Cutting a C₂₀H₁₆ hydrocarbon with three hexagons into fragments: lower bounds in the Hubbard model

The molecule is C₂₀H₁₆, with the SMILES C(C=Cc1cccc2ccccc12)=Cc1ccccc1. Its 20 carbons, numbered in that order, have one π orbital each, and the 22 bonds are 1–2–…–13, 14–15–…–20, 1–14, 4–13, 8–13 and 15–20. The Hamiltonian is H = −t Σ hᵢⱼ + U Σ nᵢ↑nᵢ↓, where hᵢⱼ = Σσ (c†ᵢσ cⱼσ + h.c.) hops along a bond. Here t = 1 and U = 4, so energies are in units of t.

We bound E₀, the lowest energy of this finite lattice model with 20 π electrons, using interacting pieces of at most six atoms.

Bounds are rounded outwards (lower ones down, upper ones up), unless marked “about”. Gaps and percentages come from the printed numbers.

From above, the best determinant found, which breaks spin symmetry with |n↑ − n↓| up to 0.78, gives −10.219 and a matrix-product state of bond dimension 300 gives E₀ ≤ −12.614, with a hopping energy of −21.6. For a lower bound, put xᵢ = nᵢ − 1 and qᵢ = xᵢ²/2. Since Σxᵢ = 0, the on-site terms equal 4Σqᵢ. If H is cut into pieces, E₀ is at least the sum of their lowest eigenvalues, each taken over all electron numbers N and spins S (Anderson's bound).

Start with the bonds. Each term is shared equally among those of the 22 pieces that contain it. Like pieces share a row.

piece | how many | N, S | energy ≥
−h₁₂ + 2(q₁ + q₂) | 12 | 2, 0 | −1.2361
−h₃₄ + 2q₃ + (4/3)q₄ | 8 | 2, 0 | −1.3334
−h₄,₁₃ + (4/3)(q₄ + q₁₃) | 2 | 2, 0 | −1.4416

So E₀ ≥ −12×1.2361 − 8×1.3334 − 2×1.4416 = −28.3836. The pieces' ground states disagree: ⟨q₄⟩ is 0.154 in {3, 4} but 0.171 in {4, 13} (the symmetry-averaged trial state has 0.128). Moving a little of a term to the piece where it contributes the higher energy raises the sum.

The next table tunes the shares, then adds a free-electron piece that spans the whole graph (its minimum is −Σ|one-electron levels|), and then lets overlapping pieces trade terms Sᵢ·Sⱼ, xᵢxⱼ and longer hops that cancel in the sum. A linking piece is a bond that those rings miss, with its neighbours if that makes at most six.

pieces | how many | atoms in each | equal | tuned | free piece | trades | gap/hopping energy | seconds
bonds | 22 | 2 | −28.39 | −28.34 | −22.27 | −22.27 | 45% | 2.9
stars (an atom and its neighbours) | 20 | 3–4 | −17.41 | −15.36 | −15.36 | −15.18 | 12% | 6.5
connected triples | 28 | 3 | −18.54 | −16.83 | −16.64 | −16.63 | 19% | 9.6
hexagons with linking pieces | 8 | 4–6 | −15.51 | −14.35 | −14.34 | −14.09 | 6.8% | 16
connected sets of four | 40 | 4 | −18.45 | −14.75 | −14.75 | −14.18 | 7.3% | 39
bonds with all their neighbours | 22 | 4–6 | −17.04 | −14.51 | −14.51 | −13.95 | 6.2% | 31

For the bonds with all their neighbours, the three steps remove 57%, 0% and 13% of the equal shares' gap. Without the free piece, the tuned bonds do worse than simply dropping U, which gives about −27.12.

Here is a whole certificate on the hexagons with linking pieces, with the shares from the column “tuned” rounded. A piece's slack is its mean in the trial state less its bound.

piece | copies | N, S | energy ≥ | slack
−0.1h₂₃ + 0.2(q₂ + q₃) | 1 | 2, 0 | −0.124 | 0.044
−0.9h₁₂ − 0.4h₁,₁₄ − 0.6h₂₃ + 2.9q₁ + 3.7q₂ + 0.9q₃ | 1 | 4, 0 | −1.311 | 0.176
−0.1(h₁₂ + h₁₄,₁₅) − 0.3h₁,₁₄ + q₁ + 0.2q₂ + 0.8q₁₄ − 0.1q₁₅ | 1 | 3, 1/2 or 5, 1/2 | −0.390 | 0.070
−0.3h₁,₁₄ − 0.9h₁₄,₁₅ − 0.6(h₁₅,₁₆ + h₁₅,₂₀) + 0.1q₁ + 3.2q₁₄ + 4.4q₁₅ + 0.5(q₁₆ + q₂₀) | 1 | 5, 1/2 | −1.386 | 0.229
−0.3h₂₃ − (h₃₄ + h₄,₁₃) − 0.6h₄₅ − 0.1q₂ + 2.9q₃ + 4.2q₄ + 0.2q₅ + 1.1q₁₃ | 1 | 5, 1/2 | −1.982 | 0.432
−0.4h₄₅ − (h₅₆ + h₆₇ + h₇₈) − 0.3h₈,₁₃ − 0.2q₄ + 3.8q₅ + 4(q₆ + q₇) + 1.9q₈ + 0.3q₁₃ | 1 | 6, 0 | −2.430 | 0.308
−(h₈₉ + h₉,₁₀ + h₁₀,₁₁ + h₁₁,₁₂ + h₁₂,₁₃) − 0.7h₈,₁₃ + 2.1q₈ + 4(q₉ + q₁₀ + q₁₁ + q₁₂) + 2.6q₁₃ | 1 | 6, 0 | −3.770 | 0.471
−0.4(h₁₅,₁₆ + h₁₅,₂₀) − (h₁₆,₁₇ + h₁₇,₁₈ + h₁₈,₁₉ + h₁₉,₂₀) − 0.3q₁₅ + 3.5(q₁₆ + q₂₀) + 4(q₁₇ + q₁₈ + q₁₉) | 1 | 6, 0 | −3.041 | 0.090

So E₀ ≥ −0.124 − 1.311 − 0.390 − 1.386 − 1.982 − 2.430 − 3.770 − 3.041 = −14.434. The slacks add up to 1.820, which is this certificate's gap, and 26% of that lies in the piece on {8, 9, 10, 11, 12, 13}. The best entry in the table of all the cuts gives −13.95 ≤ E₀ ≤ −12.614.